Particular solutions in a convex heptagon

The vertices are A(1, 0), B(9, 0), C(10, 1), D(5, 7), E(4, 7), F(0, 4) and G(0, 1), anticlockwise. Enclose the lowest eigenvalues of the continuum −∇² with hard walls.

Bounds are rounded outwards (lower ones down, upper ones up), and the relative error ε is rounded up.

In polar coordinates about a corner, with θ = 0 on the next side and continuous across the polygon, write [ν] = J_ν(0.663r) sin νθ. If ν is a multiple of 180°/angle, this vanishes on both adjacent sides. The sum u of the terms below solves −∇²u = 0.663²u exactly, and is fitted to be small on the walls. Every fit starts from an accurate finite-element estimate of the level.

corner | angle | terms | r, θ at (4, 3) | value there
A | 135° | 0.37[4/3] + 1.79[8/3] + 2.78[4] | 4.243, 45.0° | 0.6961
B | 135° | −0.14[4/3] − 1.2[8/3] − 4.92[4] | 5.831, 104.0° | −0.5463
C | 95.19° | −1.75[1.891] + 5.79[3.782] | 6.325, 31.8° | 1.3086
D | 129.81° | −0.86[1.387] + 1.85[2.773] | 4.123, 76.0° | −0.7130
E | 143.13° | −1.27[1.258] + 1.2[2.515] − 1.41[3.773] | 4.000, 53.1° | −0.2281
F | 126.87° | 0.61[1.419] + 0.99[2.838] | 4.123, 76.0° | 0.1259
G | 135° | 1.14[4/3] + 2.27[8/3] | 4.472, 71.6° | 0.3579

side | u at its midpoint, corner by corner | proved bound on its size along the side
AB | −1.7520 − 0.5991 + 0.8249 + 0.2744 + 1.2418 = −0.0100 | 0.014
BC | 0.2715 − 0.0884 + 0.4070 − 0.0992 − 0.4895 = 0.0014 | 0.0092
CD | 1.3101 + 0.4333 − 1.0073 − 0.4185 − 0.3304 = −0.0128 | 0.014
DE | −1.083 + 1.594 + 0.428 − 0.051 − 0.864 = 0.024 | 0.025
EF | −0.7854 − 0.7734 + 2.0820 + 0.0974 − 0.6215 = −0.0009 | 0.024
FG | −0.0744 − 1.4753 + 0.9147 + 0.7162 − 0.0751 = 0.0061 | 0.020
GA | −0.4242 − 0.0296 + 0.4393 − 0.1215 + 0.1504 = 0.0144 | 0.015

On the disc of radius 3 about (4, 3), the angular mean of u is 1.001 J₀(0.663r), whose square integrates to 1.001²π×3²(J₀² + J₁²), with J₀ = 0.230 and J₁ = 0.577 at the rim. So ‖u‖ ≥ 3.30. Then ε = (wall maximum)√area/‖u‖ ≤ 0.025√48/3.30 ≤ 0.053, and Moler–Payne puts a level between 0.663²/(1 ± ε), in [0.417, 0.465]. It is λ₁, since finite elements prove λ₂ ≥ 0.927. Longer sums, with the wavenumber refitted, give:

terms | relative error ε | lower | upper | time
24 | 0.0030 | 0.4386 | 0.4413 | 0.4 s
32 | 0.0011 | 0.43948 | 0.44046 | 0.6 s
40 | 1.7×10⁻⁵ | 0.439964 | 0.439980 | 0.7 s
48 | 9.3×10⁻⁶ | 0.4399677 | 0.4399760 | 0.6 s

With one corner left out and all 40 terms placed at the others, ε is 0.012 without A (ν = 4/3), 0.011 without F (ν = 1.419), 0.0084 without G (ν = 4/3), 0.0082 without D (ν = 1.387), 0.0082 without E (ν = 1.258), 0.0030 without B (ν = 4/3) and 0.00024 without C (ν = 1.891).

Higher levels are enclosed in the same way, and numbered by finite-element bounds on their neighbours.

level | the one before ≤ | the next ≥ | ε, 48 terms | enclosure
2 | 0.440 | 1.16 | 3.0×10⁻⁵ | 0.934738 to 0.934795
3 | 0.935 | 1.59 | 3.4×10⁻⁵ | 1.181303 to 1.181384
4 | 1.19 | 1.94 | 9.8×10⁻⁵ | 1.61773 to 1.61806